Boundary terms in a cluster bound for the pair-hopping model on the stacked honeycomb lattice at n = 1

Spin-½ electrons move on an infinite three-dimensional lattice with sites A and B in each cell. Each cell's bonds, with the far end's cell offset in brackets, are of two types:
  α: A–B, B–A(1,0,0), B–A(0,1,0), with t = 1, W = 0.5
  β (between layers): A–A(0,0,1), B–B(0,0,1), with t = 0.5, W = 0.12
Each site has five bonds.

  H = Σ_bonds [−t T_ij − W P_ij] + Σ_sites (U/2) q_i²,

with T_ij = Σ_σ (c†_iσ c_jσ + h.c.), q_i = n_i − 1 and P_ij = c†_i↑ c†_i↓ c_j↓ c_j↑ + h.c. Here U = −2. There is n = 1 electron per site, and e is the ground-state energy per site.

Take the cluster A000 B000 A001 B001 A010, with sites numbered 1 to 5 in that order. Sites are named by position, so B100 is site B of cell (1,0,0). Which equalities between the means of equivalent operators raise its lower bound on e most, starting from equal weights?

Bounds are rounded outwards (lower ones down, upper ones up). Gaps and percentages come from the printed numbers.

Averaging a ground state over the lattice's symmetries keeps its energy and gives equivalent terms equal means. All sites are equivalent. So if a cluster operator h has the same total coefficient, for each type of term, as one cell of H, then 2e = ⟨h⟩, which is at least the lowest level λ of h over all sectors of particle number and Sᶻ. Particle–hole symmetry makes a chemical potential unnecessary. A cluster's means refer to the lowest state of h, or to a mixture if there are several. The cluster has the bonds α 12 25 34, β 13 24. Equal weights give
  h = −(T_12 + T_25 + T_34) − 0.5(T_13 + T_24) − 0.4(q_1² + q_2² + q_3² + q_4² + q_5²) − 0.5(P_12 + P_25 + P_34) − 0.12(P_13 + P_24),
and e ≥ −3.3903. The largest sector has 100 states. Some of the means that should agree are (uncertified)
  q_1² 0.760, q_2² 0.620, q_3² 0.648, q_4² 0.658, q_5² 0.713;
  T_12 1.211, T_25 1.448, T_34 1.820;
  P_12 0.336, P_25 0.428, P_34 0.613;
  T_13 0.333, T_24 0.148;
  P_13 0.071, P_24 0.037.

Upper bounds come from trial states. Uncorrelated sites, filled at random so as to minimize just the on-site terms, have energy −1. A BCS state (on-site pair amplitudes up to 0.29) gives e ≤ −2.2761. Separate rods holding 7/10 of the bonds, in matrix-product states of bond dimension 50, give e ≤ −1.9904. A gap is the distance from a lower bound to −2.2761, relative to the energy −1 + 2.2761 = 1.2761 gained over the uncorrelated sites.

If operators F and G are equivalent in the lattice, a multiple of F − G may be added to h, and the best one forces ⟨F⟩ = ⟨G⟩. We write S_i for the spin at i, Y_ij = Σ_σ (c†_iσ c_jσ + h.c.)(n_i,−σ − n_j,−σ)², S_ij = ½ c†_i σ c_j + h.c. (σ being the Pauli matrices) and R_kij = c†_k↑ c†_k↓ (c_i↓ c_j↑ + c_j↓ c_i↑) + h.c. For the five types of operator whose means disagree most, among simple ones on up to three orbitals, imposing just the most violated relation gives
  Y_34 − Y_12, with mean 0.789: e ≥ −3.2834;
  q_1² T_34 − q_3² T_12, with mean 0.614: e ≥ −3.3463;
  T_34 − T_12, with mean 0.609: e ≥ −3.3125;
  q_5² T_34 − q_3² T_25, with mean 0.373: e ≥ −3.3733;
  q_1 q_2 − q_3 q_4, with mean 0.329: e ≥ −3.3272.
Each step below makes such trials and keeps the best, reoptimizing all coefficients. An arrow is a translation, and ~ another symmetry.
step | F | G | their sites | ⟨F⟩, ⟨G⟩ before | both after | lower bound | its rise as a share of the starting gap
1 | Y_34 | Y_12 | A001 B001 → A000 B000 | 1.763, 0.974 | 1.380 | −3.2834 | 10%
2 | q_2 q_5 | q_3 q_4 | B000 A010 ~ A001 B001 | −0.247, −0.649 | −0.360 | −3.2504 | 3.0%
3 | q_4² T_13 | q_5² T_24 | B001 A000 A001 ~ A010 B000 B001 | 0.642, 0.120 | 0.347 | −3.2140 | 3.3%
4 | q_3² T_12 | q_4² T_25 | A001 A000 B000 ~ B001 B000 A010 | 1.058, 0.797 | 0.878 | −3.2017 | 1.1%
5 | q_5² | q_2² | A010 ~ B000 | 0.749, 0.607 | 0.630 | −3.1731 | 2.6%
6 | q_3 T_45 | q_5 T_23 | A001 B001 A010 ~ A010 B000 A001 | 0.604, 0.385 | 0.437 | −3.1616 | 1.0%
7 | q_2² T_34 | q_3² T_12 | B000 A001 B001 ~ A001 A000 B000 | 0.930, 0.752 | 0.849 | −3.1536 | 0.7%
8 | P_13 | P_24 | A000 A001 ~ B000 B001 | 0.182, 0.060 | 0.096 | −3.1484 | 0.5%
9 | R_145 | R_514 | A000 B001 A010 ~ A010 A000 B001 | 0.113, −0.072 | 0.012 | −3.1447 | 0.3%
10 | q_2 T_14 | q_3 T_14 | B000 A000 B001 ~ A001 A000 B001 | −0.149, −0.265 | −0.187 | −3.1408 | 0.4%
11 | P_34 | P_12 | A001 B001 → A000 B000 | 0.396, 0.330 | 0.356 | −3.1340 | 0.6%
12 | T_34 | T_25 | A001 B001 ~ B000 A010 | 1.361, 1.279 | 1.335 | −3.1303 | 0.3%
13 | R_523 | R_345 | A010 B000 A001 ~ A001 B001 A010 | −0.393, −0.476 | −0.443 | −3.1251 | 0.5%
14 | S_2·S_14 | S_3·S_14 | B000 A000 B001 ~ A001 A000 B001 | −0.102, −0.163 | −0.116 | −3.1191 | 0.5%
15 | q_1² T_25 | q_5² T_12 | A000 B000 A010 ~ A010 A000 B000 | 0.862, 0.781 | 0.788 | −3.1171 | 0.2%

At step 5 the largest mismatch, 0.188 between q_5² T_34 and q_3² T_25, would have gained 0.0030, against 0.0286 for the one kept. Steps 1, 2, 3, 4, 6, 7, 9, 10, 13, 14 and 15 bring in operators that h did not contain. Rounded to three decimals, the final certificate adds to h
  0.276(Y_34 − Y_12) + 0.182(q_2 q_5 − q_3 q_4) + 0.267(q_4² T_13 − q_5² T_24) − 0.001(q_3² T_12 − q_4² T_25) + 0.886(q_5² − q_2²) + 0.031(q_3 T_45 − q_5 T_23) − 0.02(q_2² T_34 − q_3² T_12) + 0.364(P_13 − P_24) + 0.129(R_145 − R_514) + 0.146(q_2 T_14 − q_3 T_14) + 0.338(P_34 − P_12) + 0.387(T_34 − T_25) + 0.206(R_523 − R_345) + 0.448(S_2·S_14 − S_3·S_14) + 0.106(q_1² T_25 − q_5² T_12).
With 0, 1, 2, … electrons the lowest levels are about −2.00, −3.60, −6.06, −6.12, −6.234, −6.234, −6.234, −6.12, −6.06, −3.60, −2.00. The proved minimum gives e ≥ −6.2341/2 ≥ −3.1171.

Optimizing the weights of H's terms imposes 10 relations and gives −3.1204. Whole families, with X_ij = Σ_σ (c†_iσ c_jσ + h.c.)(n_i,−σ − ½), add to that:
family | more relations | lower bound | share of that gap closed
+ R_kij | 6 | −3.1100 | 1.2%
+ X_ij | 6 | −3.1111 | 1.1%
+ S_k·S_ij | 6 | −3.1122 | 1.0%
+ q_k² T_ij | 11 | −3.1125 | 0.9%
+ q_k² S_i·S_j | 17 | −3.1139 | 0.8%
+ q_k T_ij | 6 | −3.1143 | 0.7%
+ S_i·S_j | 5 | −3.1151 | 0.6%
+ P_ij | 2 | −3.1185 | 0.2%
+ q_i q_j | 5 | −3.1188 | 0.2%
+ q_i² q_j² | 5 | −3.1200 | 0.05%
+ the families on up to two orbitals together | 26 | −3.1089 | 1.4%
+ the families on up to three orbitals together | 72 | −3.1072 | 1.6%
The first eight families' largest mismatches at the optimized weights are R_145 0.073 against R_514 −0.037; X_45 0.018 against X_14 −0.114; S_5·S_14 −0.003 against S_1·S_45 −0.047; q_4² T_13 0.491 against q_5² T_24 0.420; q_4² S_2·S_3 −0.005 against q_2² S_1·S_4 −0.036; q_4 T_23 −0.203 against q_2 T_14 −0.272; S_2·S_3 −0.002 against S_1·S_4 −0.046; P_14 0.132 against P_23 0.062.
The family Y_ij, with three relations, gains next to nothing alone and has no row. The last row took 8 s from a warm start, and the 15 chosen relations reach 97% of its gain over their starting point.

The gap 0.8311 of the best bound splits among the terms of H by the difference of their uncertified means:
term | coefficient per site | mean in the bound | in the best trial state | part of the gap
q_i² | −1 | 0.626 | 0.670 | −0.044
T_ij on α bonds | −1.5 | 1.267 | 0.844 | 0.635
P_ij on α bonds | −0.75 | 0.326 | 0.259 | 0.050
T_ij on β bonds | −0.5 | 0.644 | 0.250 | 0.197
P_ij on β bonds | −0.12 | 0.118 | 0.178 | −0.007

Result: −3.1072 ≤ e ≤ −2.2761, a gap of 65%. The lower bound comes from adding the families on up to three orbitals together, by a separate certificate that is not shown.